Magnetization steps of spins 1 on a ring of 8 with a dangling site on each vertex

All 16 sites have spin s = 1. H = Σ J Sᵢ·Sⱼ over 16 bonds:
J = 1 on 1–2, 1–8, 1–9, 2–3, 2–10, 3–4, 3–11, 4–5, 4–12, 5–6, 5–13, 6–7, 6–14, 7–8, 7–15, 8–16
Bound the lowest energy E(S) of each total spin. With M the total Sᶻ, which M are provably the ground state's in H − hM?

Bounds on E(S) are rounded outwards (lower ones down, upper ones up), and the largest ε is rounded up. Gaps, steps and percentages come from the printed numbers.

The polarized state has E(16) = 16×1 = 16. A magnon Σ uᵢS⁻ᵢ lowers this by ε if εuᵢ = Σⱼ J sⱼ(uᵢ − uⱼ). Here Σⱼ J sⱼ is 3 on {1…8} and 1 on {9…16}, which leads to ε(ε − 2)(ε² − 4ε + 2)²(ε² − 6ε + 4)(ε⁴ − 8ε³ + 18ε² − 12ε + 2)² = 0. The largest ε is the top root of ε² − 6ε + 4, just under 5.2361. With each spin split into 2s spins 1/2, magnons are bosons whose hard cores and SᶻSᶻ repulsion (J > 0) only raise the energy, so E(16 − k) ≥ 16 − 5.2361k, and ε is the saturation field.

For S = 13, split H − 6M into solvable pieces and their symmetry images, whose minima add up to a lower bound. S(A) sums the spins on the sites A, and a ⊗ b → c gives the sizes of two spins and of their sum. M′ is a piece's own M:
  0.5 S₁·S(2,9) − 1.5M′ is least at 1 ⊗ 2 → 2: 0.5×(−1) − 1.5×2 = −3.5 [16 images]
Bonds in several pieces get their full J: 2×0.5 = 1 on 1–2, 1–9 (and bonds equivalent by symmetry). The pieces' fields total 4×1.5 = 6 on 1…8; 2×1.5 = 3 on 9…16. The field missing on single spins costs at most 8×3×1 = 24. The sum is −16×3.5 − 24 = −80, so at M = S, E(S) ≥ −80 + 6S.

A moment bound minimizes ⟨H⟩ requiring only ⟨O†O⟩ ≥ 0 for spin polynomials O of a given degree (at degree 3, scalars and vectors on connected sites), and that S² acts as S(S+1) in the moments used. From degree 2 it also uses two facts about a sector's lowest state: ⟨[H, Sᵢ·Sⱼ×Sₖ]⟩ = 0, and ⟨[O, [H, O]]⟩ ≥ 0 for O = Σ c Sᵢ·Sⱼ. At S = 13 the sizes are 13 (<0.1 s), 529 (1 s) and 881 (2 s) moments. Certified bounds on E(S), with the pieces retuned for each S:
S | multiplets | magnons ≥ | pieces ≥ | degree 1 ≥ | degree 2 ≥ | degree 3 ≥ | trial ≤
15 | 15 | 10.763 | 10.000 | −8.579 | 10.467 | 10.760 | 10.764
14 | 120 | 5.527 | 4.000 | −12.370 | 5.418 | 5.736 | 5.810
13 | 664 | 0.291 | −2.000 | −15.725 | 0.849 | 1.187 | 1.314
12 | 2820 | −4.945 | −8.000 | −18.662 | −3.240 | −2.876 | −2.704
11 | 9708 | −10.181 | −12.000 | −21.206 | −6.850 | −6.472 | −6.267
10 | 28,000 | −15.417 | −16.000 | −23.385 | −9.982 | −9.600 | −9.367
9 | 69,120 | −20.653 | −18.000 | −25.233 | −12.641 | −12.258 | −11.993
8 | 148,122 | −25.889 | −20.000 | −26.785 | −14.837 | −14.451 | −14.163
7 | 278,070 | −31.125 | −20.500 | −28.078 | −16.595 | −16.212 | −15.909
6 | 459,576 | −36.361 | −21.000 | −29.143 | −17.974 | −17.617 | −17.322
5 | 669,240 | −41.598 | −21.500 | −30.009 | −19.038 | −18.727 | −18.452
4 | 854,880 | −46.834 | −22.000 | −30.700 | −19.841 | −19.579 | −19.335
3 | 945,504 | −52.070 | −22.500 | −31.233 | −20.424 | −20.210 | −20.004
2 | 877,320 | −57.306 | −23.000 | −31.621 | −20.823 | −20.653 | −20.496
1 | 625,992 | −62.542 | −23.500 | −31.875 | −21.067 | −20.930 | −20.828
0 | 227,475 | −67.778 | −24.000 | −32.001 | −21.179 | −21.057 | −21.004

Relative to the spectrum's width, about 16 + 21.004 = 37.004, the worst gaps to the trial energies are 126% for magnons (at S = 0), 18% for pieces (at S = 10), 52% for degree 1 (at S = 15), 1.9% for degree 2 (at S = 7) and 0.82% for degree 3 (at S = 7).

M = S is lowest wherever its trial energy − hS is below the lower bound − hS′ of every other spin S′. That proves these steps below saturation:
  M = 0 between h = 0 and −20.93 + 21.004 = 0.074
  M = 10 between h = −9.367 + 12.258 = 2.891 and −6.472 + 9.367 = 2.895
  M = 11 between h = −6.267 + 9.6 = 3.333 and −2.876 + 6.267 = 3.391
  M = 12 between h = −2.704 + 6.472 = 3.768 and 1.187 + 2.704 = 3.891
  M = 13 between h = 1.314 + 2.876 = 4.19 and 5.736 − 1.314 = 4.422
  M = 14 between h = 5.81 − 1.187 = 4.623 and 10.763 − 5.81 = 4.953
  M = 15 between h = 10.764 − 5.736 = 5.028 and 16 − 10.764 = 5.236
The widest of these, at 7/8 of the full M, spans 6.3% of the saturation field. The table leaves M = 1, 2, 3, 4, 5, 6, 7, 8 and 9 undecided. The graph is bipartite, so Lieb–Mattis gives S = 0 at h = 0 without any numerics.